The Neumann gap of a polyomino of 15 squares

· · A · · ·
B C D · · ·
· · E · · ·
· F G H I J
K L M N · ·
· · · O · ·

With ∂ψ/∂n = 0 on the boundary of these 15 unit squares, the continuum −∇² has λ₁ = 0. Bound λ₂. Refine the bounds with high-order elements.

Bounds are rounded outwards (lower ones down, upper ones up). Widths come from the printed bounds.

Let m be the mean of ψ on a square. Over adjacent pairs, Σ(m − m′)² ≤ ∫|∇ψ|², and the variance within the squares is at most ∫|∇ψ|²/π². Adding the variances between and within them gives 1/λ₂ ≤ 1/a + 1/π², where a is the gap of the squares' graph Laplacian.

Dropping LM and MN leaves a tree. Join every pair of squares by its path. By Cauchy–Schwarz, 15/a is at most the largest total length of the paths through one link.

link | smaller side | sizes | each side's summed distances to it | total length
EG | ABCDE | 5, 10 | 8, 18 | 5×10 + 10×8 + 5×18 = 220
GH | HIJNO | 5, 10 | 6, 20 | 5×10 + 10×6 + 5×20 = 210
DE | ABCD | 4, 11 | 4, 28 | 4×11 + 11×4 + 4×28 = 200
FG | FKL | 3, 12 | 3, 25 | 3×12 + 12×3 + 3×25 = 147
CD | BC | 2, 13 | 1, 40 | 2×13 + 13×1 + 2×40 = 119
FL | KL | 2, 13 | 1, 37 | 2×13 + 13×1 + 2×37 = 113
HI | IJ | 2, 13 | 1, 33 | 2×13 + 13×1 + 2×33 = 105
HN | NO | 2, 13 | 1, 33 | 2×13 + 13×1 + 2×33 = 105
BC | B | 1, 14 | 0, 53 | 14 + 53 = 67
KL | K | 1, 14 | 0, 50 | 14 + 50 = 64
IJ | J | 1, 14 | 0, 46 | 14 + 46 = 60
NO | O | 1, 14 | 0, 46 | 14 + 46 = 60
AD | A | 1, 14 | 0, 42 | 14 + 42 = 56
GM | M | 1, 14 | 0, 30 | 14 + 30 = 44

So a ≥ 3/44 and λ₂ ≥ 0.0677. The full Laplacian has the diagonal (1, 1, 2, 3, 2, 2, 4, 3, 2, 1, 1, 3, 3, 3, 1). With 0.12 taken off it, the pivots are 0.880, 0.880, 0.744, 0.399, −0.627, 1.88, 4.94, 2.68, 1.51, 0.216, 0.880, 1.15, 1.54, 1.14, 0.0051. Only E's is negative, so a > 0.12 and λ₂ ≥ 0.118. From above, try a bilinear ψ with these corner values:

  ·   ·  19  19   ·   ·   ·
 23  21  18  17   ·   ·   ·
 23  21  13  10   ·   ·   ·
  ·  −5  −1  −2  −9 −12 −14
 −7  −6  −6  −7  −9 −12 −14
 −7  −7  −7  −9 −10   ·   ·
  ·   ·   · −10 −10   ·   ·

Summed from A to O, ∫|∇ψ|² = (16 + 24 + 244 + 244 + 1042 + 94 + 156 + 184 + 54 + 24 + 4 + 6 + 28 + 28 + 4)/6 = 1076/3, ∫ψ² = (11998 + 17436 + 12106 + 7690 + 1420 + 772 + 654 + 1726 + 3996 + 6096 + 1642 + 1524 + 1906 + 2770 + 3424)/36 = 18790/9 and ∫ψ = 1/4. Without its mean, ψ gives λ₂ ≤ 0.172. On triangles of diameter h, Crouzeix–Raviart elements with Liu's correction, and conforming linear ones, give these lower and upper bounds:

h | edges | lower | upper | width/upper | time
1 | 104 | 0.132 | 0.174 | 24% | 6 ms
1/2 | 388 | 0.142 | 0.159 | 11% | 10 ms
1/4 | 1496 | 0.1473 | 0.1537 | 4.2% | 20 ms
1/8 | 5872 | 0.1491 | 0.1517 | 1.7% | 0.2 s (also bounding λ₃ to λ₆)

The finest mesh also proves λ₃ ≥ ρ = 0.347. For a normalized trial state u of energy Λ < ρ and a field σ with div σ = −Λu and σ·n = 0 on the walls, let η² = ∫|σ − ∇u|². Lehmann–Goerisch gives 1/λ₂ ≤ 1/Λ + ρη²/(Λ²(ρ − Λ)).

degree | triangles | η² | lower | upper Λ | width/upper | time
2 | 60 | 0.0050 | 0.1454 | 0.1539 | 5.5% | 10 ms
3 | 228, graded | 6.4×10⁻⁵ | 0.15033 | 0.15045 | 0.080% | 20 ms
4 | 396, graded | 1.84×10⁻⁶ | 0.1503977 | 0.1504010 | 0.0022% | 60 ms